Classical Heisenberg spins on the chain, with J₁ and J₄

The infinite chain has a site at every integer x, and R is the distance between two sites. Each site has a classical unit vector S in three dimensions, and H = Σ J Sᵢ·Sⱼ, counting each pair once, with couplings labelled by symmetry class.

class | R² | example | pairs per site
1 | 1 | 0 to 1 | 1
4 | 16 | −3 to 1 | 1

Bound the ground-state energy per site, E₀, for (J₁, J₄) = (20, 1), (−3, 1), (6, 1) and (−8, 1).

Decimal bounds are rounded outwards (lower ones down, upper ones up). The field that saturates the spins is rounded up, and gaps come from the printed bounds.

The Luttinger–Tisza method relaxes |S| = 1 on every site to ⟨|S|²⟩ = 1 on average. The energy is then a quadratic form in Fourier modes, so E₀ ≥ min λ(k), where λ is Λ = ½ Σ J e^(ik·r), summed over the separations r. Here k·r = ux.
Λ = J₁ cos u + J₄ cos 4u

Symmetric points of the zone give:
k₁ = 0°: J₁ + J₄
k₂ = 180°: J₄ − J₁

For (20, 1), in terms of each class's mean C = ⟨Sᵢ·Sⱼ⟩, the energy per site is E = 20C₁ + C₄ ≥ −21.
In floating point, λ = 21, −19 at the symmetric points. The least found is −19, at k₂. A grid of N steps along each reciprocal period misses at most B(2π/N)²/8, where B sums bounds on Λ's second derivatives in those phases. With B = 36, the grids N = 8, 64, 8192 (refined only where needed, in interval arithmetic) each have the least λ = −19, and so prove E₀ ≥ −21.8, −19.044, −19.0001.
Collinear spins at azimuth k·r on the site at r, with k = 180°, all at polar angle 90° (as whenever none is given), have C = (−1, 1) and E = −19. So −19.0001 ≤ E₀ ≤ −19. Relative to the size of the upper bound, the gaps were 11% (bonds) and 0.00053% (Luttinger–Tisza, all from the grid and rounding). The lower bound used only ⟨|S|²⟩ = 1, so it holds for every mode. The uniform mode has eigenvalue 21, so at magnetization M, E ≥ −19.0001 + 40.0001M², and a field h ≥ 80.01, which adds −hM, saturates the spins.

For (−3, 1), E = −3C₁ + C₄ ≥ −4.
Here λ = −2, 4 at the symmetric points. Along k = q, with t = cos q, λ = 8t⁴ − 8t² − 3t + 1, which is least at t = 0.7869. The least found is −3.2470, at k = 38.1°. With B = 19, the grids N = 8, 64, 8192 have the least λ = −3.1213, −3.2429, −3.2470, and so prove E₀ ≥ −4.6, −3.266, −3.2471.
Coplanar spins with k = 38.1° have C = (0.78694, −0.88620) and E ≤ −3.2470. So −3.2471 ≤ E₀ ≤ −3.2470. The gaps were 23% (bonds) and 0.0031% (Luttinger–Tisza, all from the grid and rounding).

For (6, 1), E = 6C₁ + C₄ ≥ −7.
Here λ = 7, −5 at the symmetric points. Along k = q, with t = cos q, λ = 8t⁴ − 8t² + 6t + 1, which is least at t = −0.8490. The least found is −5.7040, at k = 148.1°. With B = 22, the grids N = 8, 64, 8192 have the least λ = −5.2426, −5.6959, −5.70398, and so prove E₀ ≥ −7.0, −5.723, −5.7040.
Coplanar spins with k = 148.1° have C = (−0.84897, −0.61015) and E ≤ −5.7039. So −5.7040 ≤ E₀ ≤ −5.7039. The gaps were 23% (bonds) and 0.0018% (Luttinger–Tisza, all from the grid and rounding).

For (−8, 1), E = −8C₁ + C₄ ≥ −9.
Here λ = −7, 9 at the symmetric points. Along k = q, with t = cos q, λ = 8t⁴ − 8t² − 8t + 1, which is least at t = 0.8846. The least found is −7.4383, at k = 27.8°. With B = 24, the grids N = 8, 64, 8192 have the least λ = −7, −7.43805, −7.43827, and so prove E₀ ≥ −8.9, −7.467, −7.4383.
Coplanar spins with k = 27.8° have C = (0.88458, −0.36162) and E ≤ −7.4382. So −7.4383 ≤ E₀ ≤ −7.4382. The gaps were 21% (bonds) and 0.0013% (Luttinger–Tisza, all from the grid and rounding).